Bound states of a waveguide junction with three leads

· · A B ·
· C D E ·
← F G H I
· ↓ · · ↓

The lettered columns are 4, 5, 3 and 4 wide, and the rows, from the top, 3, 5 and 5 high. Each arrow continues its row or column to infinity. With hard walls, bound the eigenvalues λₙ of −∇² below the continuum.

Bounds are rounded outwards (lower ones down, upper ones up). Gaps and binding energies come from the printed numbers.

The leads are 4 and 5 wide, so the continuum's edge is π²/25 = 0.3947842. Hersch's method gives each shared border its own number p, and adds p∫ψ² over that border to the energy on one side and −p∫ψ² on the other, which changes nothing in total. Each piece then separates into intervals with these Robin coefficients at their ends (∞ at walls), and λ₁ is at least the lowest piece's level. The table gives each interval's two coefficients and its ground state, with rounded constants and coordinates measured within the piece, and adds up the exact levels, each rounded down.

piece | x ends: ground state | y ends: ground state | level ≥
A | (∞, 0.29): sin(0.432x) | (−0.39, ∞): sinh(0.242(3−y)) | 0.186 − 0.059 = 0.127
B | (−0.29, ∞): sin(0.205(3−x)) | (−0.24, ∞): sin(0.297(3−y)) | 0.042 + 0.088 = 0.130
C | (∞, −0.19): sin(0.207x) | (−0.03, ∞): sin(0.294(5−y)) | 0.042 + 0.086 = 0.128
D | (0.19, 0.22): cos(0.264x − 0.62) | (0.03, 0.39): sin(0.232(5−y) + 0.54) | 0.069 + 0.053 = 0.122
E | (−0.22, ∞): sin(0.325(3−x)) | (−0.05, 0.24): sin(0.140(5−y) + 0.53) | 0.105 + 0.019 = 0.124
F | (0.52, −0.05): sin(0.234x + 0.42) | (0.7, 0.03): sin(0.264y + 0.36) | 0.054 + 0.069 = 0.123
G | (0.05, 0.17): cos(0.194x − 0.25) | (∞, −0.03): sin(0.294y) | 0.037 + 0.086 = 0.123
H | (−0.17, 0.4): sin(0.0839(3−x) + 0.21) | (∞, 0.05): sin(0.343y) | 0.007 + 0.117 = 0.124
I | (−0.4, ∞): sinh(0.356(4−x)) | (0.7, ∞): sin(0.504(5−y)) | −0.127 + 0.253 = 0.126

The lead at F, with p = −0.52, has π²/25 − 0.52² ≥ 0.124 and the leads at F and I, with p = −0.7, have π²/16 − 0.7² ≥ 0.126. So λ₁ ≥ 0.122.

Cutting off a lead 1.5 widths down with a Robin wall of coefficient κ leaves a tail that costs at least its threshold minus κ². So λₙ is at least the smaller of that and the cut region's n-th level, which finite elements bound by Lehmann–Goerisch. The same functions, with tails that decay at the rate κ, give upper bounds. Binding is the edge minus the upper bound.

n | widest lead's κ | lower | upper | binding/edge | gap/binding
1 | 0.5104 | 0.134122 | 0.134124 | 66.0% | 0.00077%
2 | 0.3398 | 0.279274 | 0.279282 | 29.3% | 0.0069%
3 | 0.2454 | 0.334517 | 0.334523 | 15.3% | 0.010%

Neumann cuts at the arrows' tails (Robin ones in narrower leads) leave level 4 at or above 0.4140, so exactly three levels lie below the edge. The maps give the trial probabilities in percent (uncertified), with the sign of ψ, or ± where both signs matter.

n = 1, with 1% in the leads:
 ·  2  1  ·
 8 40  6  ·
10 27  5 <1

n = 2, with 8% in the leads:
  ·  −5  −2   ·
 +6 −19 −10   ·
+37  ±9  −3  −1

n = 3, with 1% in the leads:
  ·  −8  −2   ·
 −6 ±21  ±4   ·
 ±1 +22 +27  +8